Two protons and three neutrons in the 0f7/2 shell with an attraction in J = 3 pairs alone: bounds on the lowest I = 13/2, T = 1/2 level

Two protons and three neutrons occupy one j = 7/2 orbit, a finite basis of 16 states. In MeV,
H = −n₃,
where n_J counts the pairs of angular momentum J = 0, …, 7 (isospin 1 for even J, 0 for odd). The lowest level thus has as many J = 3 pairs as its quantum numbers permit. Bound E, the lowest of the nine levels with total spin I = 13/2 and isospin T = 1/2.

Bounds are rounded outwards (lower ones down, upper ones up), and the certificate's collected terms down. Gaps and percentages come from the printed numbers.

⟨H⟩ depends only on the mean n_J ≥ 0, so minimizing it under any conditions that every state obeys bounds E from below. There are 5·4/2 = 10 pairs, so E ≥ 10·(−1) = −10. Written as a sum over pairs, T² fixes Y = n₀ + n₂ + n₄ + n₆ at T(T + 1)/2 + 3·5·3/8 = 6. Likewise I² fixes X = 2 n₁ + 6 n₂ + 12 n₃ + 20 n₄ + 30 n₅ + 42 n₆ + 56 n₇ at I(I + 1) + 5·3·j(j + 1) = 195/4 + 945/4 = 285. These sum rules give −4.00, at n₃ = 4, n₄ = 15/22 and n₆ = 117/22.

The square of the rank-k multipole operator (k = 2, …, 7) can't be negative. Recoupled into pairs, it is G_k = 5 + 2 Σ R_k(J) n_J ≥ 0, with R_k(J) = −8(−1)^J{7/2 7/2 J; 7/2 7/2 k} (a 6j symbol). The isovector one (k ≥ 1) is G′_k = 15 + 2 (Σ_(J even) − 3 Σ_(J odd)) R_k(J) n_J ≥ 0. The SO(5) quasi-spin Casimir gives n₀ = [(5 − v)(17 − v)/4 + t(t + 1) − 3/4]/8 at seniority v and reduced isospin t. State counting allows (v, t) = (3, 1/2) and (5, 1/2), with n₀ = 7/8 and 0, so n₀ ≤ 7/8.

Of these 14 inequalities the minimum violates one. Each step imposes the violated one that raises the bound most. Bounds come from the unrounded minima.
1. G₄ = 5 + (1386 n₀ + 506 n₁ − 462 n₂ − 606 n₃ + 154 n₄ + 618 n₅ − 462 n₆ + 98 n₇)/693 is −1.89 there. Imposing G₄ ≥ 0 gives E ≥ −3.60, at n₀ ≈ 0.782, n₃ ≈ 3.59, n₆ ≈ 5.22 and n₇ ≈ 0.406.
2. G′₃ = 15 − (462 n₀ − 858 n₁ + 22 n₂ + 558 n₃ − 202 n₄ − 18 n₅ + 238 n₆ + 294 n₇)/231 is −1.1 there. Imposing G′₃ ≥ 0 gives E ≥ −3.54, at n₀ ≈ 0.6021, n₃ ≈ 3.532, n₄ ≈ 0.4688, n₆ ≈ 4.929 and n₇ ≈ 0.4682.
Now all 14 hold. For a certificate, subtract the conditions with rounded multipliers, collect terms, and give all 10 pairs the lowest coefficient:
H ≥ H − 0.2607 G₄ − 0.05488 G′₃ − 0.4113 (Y − 6) − 0.01528 (X − 285)
≥ 4.6959 − 0.8230 n₀ − 0.4248 n₁ − 0.3240 n₂ − 0.8229 n₃ − 0.8229 n₄ − 0.6952 n₅ − 0.8228 n₆ − 0.8227 n₇
≥ 4.6959 − 10·0.8230 ≥ −3.54.
Leaving out one group at a time, the linear program falls to −4.00 without the even-rank G_k and to −3.60 without the G′_k, and can spare seniority or the odd-rank G_k.

Trial states in this sector bound E from above. One of greatest G₂, with n_J ≈ 0.33, 0.34, 1.90, 0.87, 1.90, 0.39, 1.87, 2.40, gives E ≤ −0.87. The best I = 13/2, T = 1/2 vector in 52 determinants (10 ms), with n_J ≈ 0.23, 0.15, 0.52, 1.98, 2.43, 0.54, 2.82, 1.33, gives E ≤ −1.97. The best vector's excess of 1.57 MeV over −3.54 comes from the certificate's terms (multiplier times value in the unrounded state), led by 0.2607·2.82 for G₄ (47%), 0.05488·7.85 for G′₃ (27%), 0.499·0.522 for n₂ (17%), 0.1278·0.542 for n₅ (4%) and 0.3982·0.152 for n₁ (4%). The other 1% is rounding and smaller terms.

For O of the form a†a†a† (T1) or a†a†a (T2), the three-body terms of O†O + OO† ≥ 0 cancel, which leaves 37 matrix conditions on the n_J, of size ≤ 8. Step 2 violates 14, above all T2 at rank 3/2 and isospin 1/2. That one implies 99 n₀ + 86 n₁ + 42 n₂ − 40 n₃ + 45 n₄ + 142 n₅ − 25 n₆ + 7 n₇ ≥ 0, where step 2 has −181, and this cut alone gives −2.91. With all 37, a minimum (uncertified) has n_J ≈ 0.31, 0.15, 0.13, 2.59, 1.34, 0.84, 4.22, 0.42.
conditions | E ≥ | gap | time
sum rules | −4.00 | 171% | <1 ms
linear program | −3.54 | 132% | 2 ms
+ T1 | −3.54 | 132% | 30 ms
+ T2 | −2.59 | 52% | 70 ms
Gaps to the upper bound are shares of the 1.19 MeV of binding below −0.78, the mean energy of all T = 1/2 states. So −2.59 ≤ E ≤ −1.97 MeV, with the lower bound from the T2 row, whose own certificate isn't printed.

Nearby spins have these numbers of levels, two lower bounds and upper bound.
I | levels | linear program | + T1, T2 | E ≤
5/2 | 8 | −4.00 | −3.12 | −2.37
7/2 | 10 | −4.00 | −3.03 | −2.61
9/2 | 10 | −3.90 | −2.91 | −2.24
11/2 | 10 | −3.74 | −2.77 | −2.23
13/2 | 9 | −3.54 | −2.59 | −1.97
15/2 | 8 | −3.31 | −2.40 | −1.76
17/2 | 6 | −3.05 | −2.17 | −1.33
19/2 | 5 | −2.75 | −1.91 | −1.47
The lowest T = 1/2 level lies at or below −2.61. Run on all 14 possible spins, listed or not, the linear program leaves I ≤ 19/2 for it, the least bound among the rest being −2.29 at I = 21/2. Adding T1 and T2 leaves I ≤ 11/2, the least bound among the rest being −2.59 at I = 13/2.